Nucleation of superconductivity at a surface in a reversing magnetic field

The linearized Ginzburg–Landau operator H = −∂²/∂x² + (−i∂/∂y − A(x))² acts in the continuum half-plane, with ∂ψ/∂x = 0 at x = 0. The field B = A′ is −2 for 0 < x < 2 and 1 for x > 2, and A(0) = 0. Enclose E, the bottom of the spectrum.

Bounds are rounded outwards (lower ones down, upper ones up), and the least values of G and the parabolas' minima are rounded down. Gaps come from the printed numbers.

Here A = −2x and x − 6 in turn. For ψ = e^(iky)f(x), the potential for f is (A − k)², with lowest level E(k).

From above, take f = 5x − x² on 0 < x < 5, and 0 elsewhere.
x | ∫f² | ∫f′² | ∫Af² | ∫A²f²
0 to 2 | 496/15 | 62/3 | −280/3 | 6016/21
2 to 5 | 711/10 | 21 | −4257/20 | 23346/35
The best k is ⟨A⟩ ≈ −2.93936, with energy 0.4000 + 9.1536 − 8.6398, so E ≤ 0.914.

At k = −3, for any continuous F, expanding ∫(f′ + Ff)² ≥ 0 bounds E(k) by the least of G = F′ − F² + (A + 3)².
x | F | G | least
0 to 0.25 | −4.4x | 4.6 − 12x − 15.36x² | 0.640
0.25 to 0.5 | −0.77 − 1.32x | 7.0871 − 14.0328x + 2.2576x² | 0.635
0.5 to 0.75 | −1.55 + 0.24x | 6.8375 − 11.256x + 3.9424x² | 0.613
0.75 to 1 | −2.06 + 0.92x | 5.6764 − 8.2096x + 3.1536x² | 0.620
1 to 1.25 | −2.26 + 1.12x | 5.0124 − 6.9376x + 2.7456x² | 0.630
1.25 to 1.5 | −2.26 + 1.12x | 5.0124 − 6.9376x + 2.7456x² | 0.629
1.5 to 1.75 | −2.02 + 0.96x | 5.8796 − 8.1216x + 3.0784x² | 0.623
1.75 to 2 | −1.18 + 0.48x | 8.0876 − 10.8672x + 3.7696x² | 0.614
2 to 2.25 | −0.46 + 0.12x | 8.9084 − 5.8896x + 0.9856x² | 0.646
2.25 to 2.5 | −1.09 + 0.4x | 8.2119 − 5.128x + 0.84x² | 0.641
2.5 to 2.75 | −1.49 + 0.56x | 7.3399 − 4.3312x + 0.6864x² | 0.620
2.75 to 3 | −1.82 + 0.68x | 6.3676 − 3.5248x + 0.5376x² | 0.631
3 to 3.25 | −1.94 + 0.72x | 5.9564 − 3.2064x + 0.4816x² | 0.622
3.25 to 3.5 | −1.94 + 0.72x | 5.9564 − 3.2064x + 0.4816x² | 0.619
3.5 to 3.75 | −1.94 + 0.72x | 5.9564 − 3.2064x + 0.4816x² | 0.633
3.75 to 4 | −1.64 + 0.64x | 6.9504 − 3.9008x + 0.5904x² | 0.624
above 4 | −3.08 + x | 0.5136 + 0.16x | 1.153
The boundary term has the right sign, as F(0) = 0 ≥ 0, so E(−3) ≥ 0.613, against an uncertified estimate of 0.778.

Outside −6.5 ≤ k ≤ 2.5, |A − k| ≥ 2.5 for 0 ≤ x ≤ 2. Any zero of A − k then has 2.5 magnetic lengths of uniform field on each side. Cut out with Neumann ends, that oscillator starts above 0.98|B|, and the potential is higher everywhere else, so E(k) ≥ 0.98. In between, E(k) − k² is a minimum of functions linear in k, so it's concave and lies above its chords. Fine step potentials bound E(k) at each node:
k | E(k) ≥ | parabola below E back to the last node (rounded) | its minimum
−6.5 | 10.258 | – | –
−3.7 | 1.031 | k² + 6.9046k + 12.8882 | 1.031 at −3.7
−3.2 | 0.788 | k² + 6.4140k + 11.0728 | 0.787 at −3.21
−3.07 | 0.776 | k² + 6.1777k + 10.3166 | 0.775 at −3.09
−3 | 0.777 | k² + 6.0843k + 10.0299 | 0.775 at −3.042
−2.93 | 0.782 | k² + 6.0014k + 9.7813 | 0.777 at −3
−2.7 | 0.823 | k² + 5.8083k + 9.2153 | 0.781 at −2.90
−2.1 | 0.960 | k² + 5.0283k + 7.1095 | 0.788 at −2.51
−1.6 | 0.995 | k² + 3.7700k + 4.4670 | 0.913 at −1.89
−1 | 0.999 | k² + 2.6067k + 2.6057 | 0.906 at −1.30
−0.2 | 0.999 | k² + 1.2000k + 1.1990 | 0.839 at −0.60
0.7 | 0.999 | k² − 0.5000k + 0.8590 | 0.796 at 0.25
1.6 | 0.999 | k² − 2.3000k + 2.1190 | 0.796 at 1.15
2.5 | 0.999 | k² − 4.1000k + 4.9990 | 0.796 at 2.05
The weakest stretch, −3.07 to −3, gives E ≥ 0.775.

Finite elements at k = −3.049 give E ≤ 0.77648. Adding nodes where the bound is weakest, with each E(k) bounded to five places:
nodes | weakest k | lower | gap/max abs(B) | seconds
2 | −1.49 | −15 | 7.9 | 0.5
4 | 0.75 | −2.1 | 1.4 | 0.8
7 | −0.15 | 0.27 | 0.25 | 1
11 | −3.17 | 0.749 | 0.014 | 2
16 | −3.05 | 0.77628 | 1.0e-4 | 3
17 | −3.05 | 0.77637 | 5.5e-5 | 3
With 17 nodes, the parabolas stay above the unrounded upper bound outside [−3.07, −3], so any minimizing k lies there.

At k = −3.049, ⟨x⟩ ≈ 2.58, ⟨(A − k)²⟩ ≈ 0.407 and E″ ≈ 0.97, and the regions hold 0.2511 and 0.7489 of the state (uncertified). The band dips at least 0.223 below the bulk Landau level 1.